Ten impenetrable particles of unequal masses

Point particles of masses 1, 2, 6, 2, 2, 2, 6, 2, 1 and 6 keep that order in a hard box of length 1. H = −Σ(1/mᵢ)∂ᵢ², and ψ vanishes at every contact, so this is a billiard in a 10-simplex. Bound its ground energy E, in units of π².

Bounds are rounded outwards (lower ones down, upper ones up). Percentages come from the printed bounds.

Equal masses m are free fermions with E = 385/m, and adding mass lowers E, so 385/6 ≤ E ≤ 385.

Let s₀, …, s₁₀ be the gaps. Their product φ is positive, and its local energy Hφ/φ, whose minimum is a lower bound (Barta), is 2/(s₀s₁) + 1/(s₁s₂) + 1/(3s₂s₃) + 1/(s₃s₄) + 1/(s₄s₅) + 1/(s₅s₆) + 1/(3s₆s₇) + 1/(s₇s₈) + 2/(s₈s₉) + 1/(3s₉s₁₀). Apply AM–GM with the weights (8, 5, 2, 5, 4, 5, 2, 5, 7, 4)/47. The resulting monomial is least at s = (8, 13, 7, 7, 9, 9, 7, 7, 12, 11, 4)/94, so π²E ≥ 8×47³/(4⁴·7³⁵·8²⁰·9¹⁸·10²⁰·11¹¹·12¹⁶·13¹³·24⁴)^(1/47), or E ≥ 107.7.

Dropping the kinetic energy of every (k + 1)-th particle turns it into a wall that may stand anywhere. A block between walls costs e/length², and by Hölder the blocks together cost at least (Σ∛e)³. Unequal blocks are triangles and tetrahedra, certified by finite elements. Their e and all cube roots are rounded down.

k | frozen particles | blocks' masses and e | cost
1 | 1, 3, 5, 7, 9 | (2) 1/2; (2) 1/2; (2) 1/2; (2) 1/2; (6) 1/6 | (0.793 + 0.793 + 0.793 + 0.793 + 0.550)³ ≥ 51.56
1 | 2, 4, 6, 8, 10 | (1) 1; (6) 1/6; (2) 1/2; (6) 1/6; (1) 1 | (1 + 0.550 + 0.793 + 0.550 + 1)³ ≥ 59.00
2 | 1, 4, 7, 10 | (2, 6) 1.555; (2, 2) 5/2; (2, 1) 3.643 | (1.158 + 1.357 + 1.538)³ ≥ 66.57
2 | 2, 5, 8 | (1) 1; (6, 2) 1.555; (2, 6) 1.555; (1, 6) 2.475 | (1 + 1.158 + 1.158 + 1.352)³ ≥ 101.7
2 | 3, 6, 9 | (1, 2) 3.643; (2, 2) 5/2; (6, 2) 1.555; (6) 1/6 | (1.538 + 1.357 + 1.158 + 0.550)³ ≥ 97.52
3 | 1, 5, 9 | (2, 6, 2) 5.418; (2, 6, 2) 5.418; (6) 1/6 | (1.756 + 1.756 + 0.550)³ ≥ 67.02
3 | 2, 6, 10 | (1) 1; (6, 2, 2) 5.063; (6, 2, 1) 6.832 | (1 + 1.717 + 1.897)³ ≥ 98.22
3 | 3, 7 | (1, 2) 3.643; (2, 2, 2) 7; (2, 1, 6) 6.729 | (1.538 + 1.912 + 1.887)³ ≥ 152.0
3 | 4, 8 | (1, 2, 6) 6.832; (2, 2, 6) 5.063; (1, 6) 2.475 | (1.897 + 1.717 + 1.352)³ ≥ 122.4

Each particle moves in k of its k + 1 rows, so E ≥ 51.56 + 59.00 ≥ 110.5, E ≥ (66.57 + 101.7 + 97.52)/2 ≥ 132.8 and E ≥ (67.02 + 98.22 + 152.0 + 122.4)/3 ≥ 146.5. From above, try Πsᵃ, with a power a for each gap.

gap | adjacent Σ1/m | a | Σ(1/m)/(2a − 1) | mean s
s₀ | 1 | 3/2 | 1/2 | 4/42 = 0.095
s₁ | 1 + 1/2 = 3/2 | 7/4 | 3/5 | 4.5/42 = 0.107
s₂ | 1/2 + 1/6 = 2/3 | 5/4 | 4/9 | 3.5/42 = 0.083
s₃ | 1/6 + 1/2 = 2/3 | 5/4 | 4/9 | 3.5/42 = 0.083
s₄ | 1/2 + 1/2 = 1 | 3/2 | 1/2 | 4/42 = 0.095
s₅ | 1/2 + 1/2 = 1 | 3/2 | 1/2 | 4/42 = 0.095
s₆ | 1/2 + 1/6 = 2/3 | 5/4 | 4/9 | 3.5/42 = 0.083
s₇ | 1/6 + 1/2 = 2/3 | 5/4 | 4/9 | 3.5/42 = 0.083
s₈ | 1/2 + 1 = 3/2 | 7/4 | 3/5 | 4.5/42 = 0.107
s₉ | 1 + 1/6 = 7/6 | 3/2 | 7/12 | 4/42 = 0.095
s₁₀ | 1/6 | 1 | 1/6 | 3/42 = 0.071

With Σ(2a + 1) = 42 and the fourth column's sum, Dirichlet's integral gives π²E ≤ 41×40×(941/180)/4. A polynomial factor improves on it:

degree | terms | E ≤ | excess over 152.0 | time
0 | 1 | 217.2 | 43% | 8 ms
1 | 11 | 213.8 | 41% | 8 ms
2 | 66 | 197.0 | 30% | 20 ms
3 | 286 | 192.7 | 27% | 0.2 s

So 152.0 ≤ E ≤ 192.7, where the lower bound is the cost of freezing particles 3 and 7, since each row is a bound by itself. The last trial state has the mean gaps (0.095, 0.110, 0.084, 0.084, 0.096, 0.096, 0.084, 0.084, 0.110, 0.100, 0.056), which as rounded add up to 0.999.